Diamagnetism and the Landau bound combined

(a) A particle in the plane has H = Π² + V, where Π = p − A and ħ = 2m = 1. The field curl A is B = r² + 4, and V = r⁶. Enclose its lowest energy E₀ over all angular momenta.
(b) As in (a), with B = 4r² + 4.

Bounds are rounded outwards (lower ones down, upper ones up). Gaps and percentages come from the rounded numbers as printed.

(a) As [Π₁, Π₂] = iB, Π² − B is a square. By the diamagnetic inequality also Π² ≥ div W − W² for any radial field W, with div W = W′ + W/r. Mixing them in shares θ and 1 − θ gives H ≥ U = V + θB + (1 − θ)(div W − W²).

θ = 1 has U = r⁶ + r² + 4, and so E₀ ≥ 4.

θ = 0 with W = r³/2 + 5r/4 has
  U = r⁶ + (−r⁶/4 − 5r⁴/4 + 7r²/16 + 5/2) = 3r⁶/4 − 5r⁴/4 + 7r²/16 + 5/2
  U − 7/3 = 3r⁶/4 − 5r⁴/4 + 7r²/16 + 1/6 = (r² − 1)²(3r²/4 + 1/6) + r⁴/12 + r²/48 ≥ 0
so E₀ ≥ 7/3 > 2.333.

θ = 9/10 with W = r³ + 7r/2 has
  U = r⁶ + (9/10)(r² + 4) + (1/10)(−r⁶ − 7r⁴ − 33r²/4 + 7) = 9r⁶/10 − 7r⁴/10 + 3r²/40 + 43/10
  U − 17/4 = 9r⁶/10 − 7r⁴/10 + 3r²/40 + 1/20 = (r² − 1/2)²(9r²/10 + 1/5) + r²/20 ≥ 0
so E₀ ≥ 17/4 = 4.25.

Upper bound. Take A azimuthal, of size r³/4 + 2r. Radial states see the potential 17r⁶/16 + r⁴ + 4r². The state ψ = e^(−ar²/2) has ⟨rⁿ⁺²⟩/⟨rⁿ⟩ = (n + 2)/(2a), and kinetic energy a. So ⟨H⟩ = a + 51/(8a³) + 2/a² + 4/a, which has a minimum near a = 2.80, and a = 3 gives E₀ ≤ 3 + 17/72 + 2/9 + 4/3 = 115/24 < 4.792.

So 4.250 ≤ E₀ ≤ 4.792, a gap of 12% of ⟨Π²⟩ (4.49). Numerically (uncertified) E₀ ≈ 4.7360. On the same scale the lower bounds 4.000, 2.333 and 4.250 miss it by 16%, 54% and 11%, and the upper by 1.2%.

(b) θ = 1 has U = r⁶ + 4r² + 4, and so E₀ ≥ 4.

θ = 0 with W = r³/3 + 4r/3 has
  U = r⁶ + (−r⁶/9 − 8r⁴/9 − 4r²/9 + 8/3) = 8r⁶/9 − 8r⁴/9 − 4r²/9 + 8/3
  U − 13/6 = 8r⁶/9 − 8r⁴/9 − 4r²/9 + 1/2 = (8/9)r²(r² − 1)² + (8/9)(r² − 3/4)² ≥ 0
so E₀ ≥ 13/6 > 2.16.

θ = 9/10 with W = r³ + 6r has
  U = r⁶ + (9/10)(4r² + 4) + (1/10)(−r⁶ − 12r⁴ − 32r² + 12) = 9r⁶/10 − 6r⁴/5 + 2r²/5 + 24/5
  U − 24/5 = 9r⁶/10 − 6r⁴/5 + 2r²/5 = (9/10)r²(r² − 2/3)² ≥ 0
so E₀ ≥ 24/5 = 4.8.

Upper bound. Take A azimuthal, of size r³ + 2r. Radial states see the potential 2r⁶ + 4r⁴ + 4r². The state ψ = e^(−ar²/2) has ⟨rⁿ⁺²⟩/⟨rⁿ⟩ = (n + 2)/(2a), and kinetic energy a. So ⟨H⟩ = a + 12/a³ + 8/a² + 4/a, which has a minimum near a = 3.43, and a = 7/2 gives E₀ ≤ 7/2 + 96/343 + 32/49 + 8/7 = 3825/686 < 5.58.

So 4.80 ≤ E₀ ≤ 5.58, a gap of 14% of ⟨Π²⟩ (5.38). Numerically (uncertified) E₀ ≈ 5.512. On the same scale the lower bounds 4.00, 2.16 and 4.80 miss it by 28%, 62% and 13%, and the upper by 1.3%.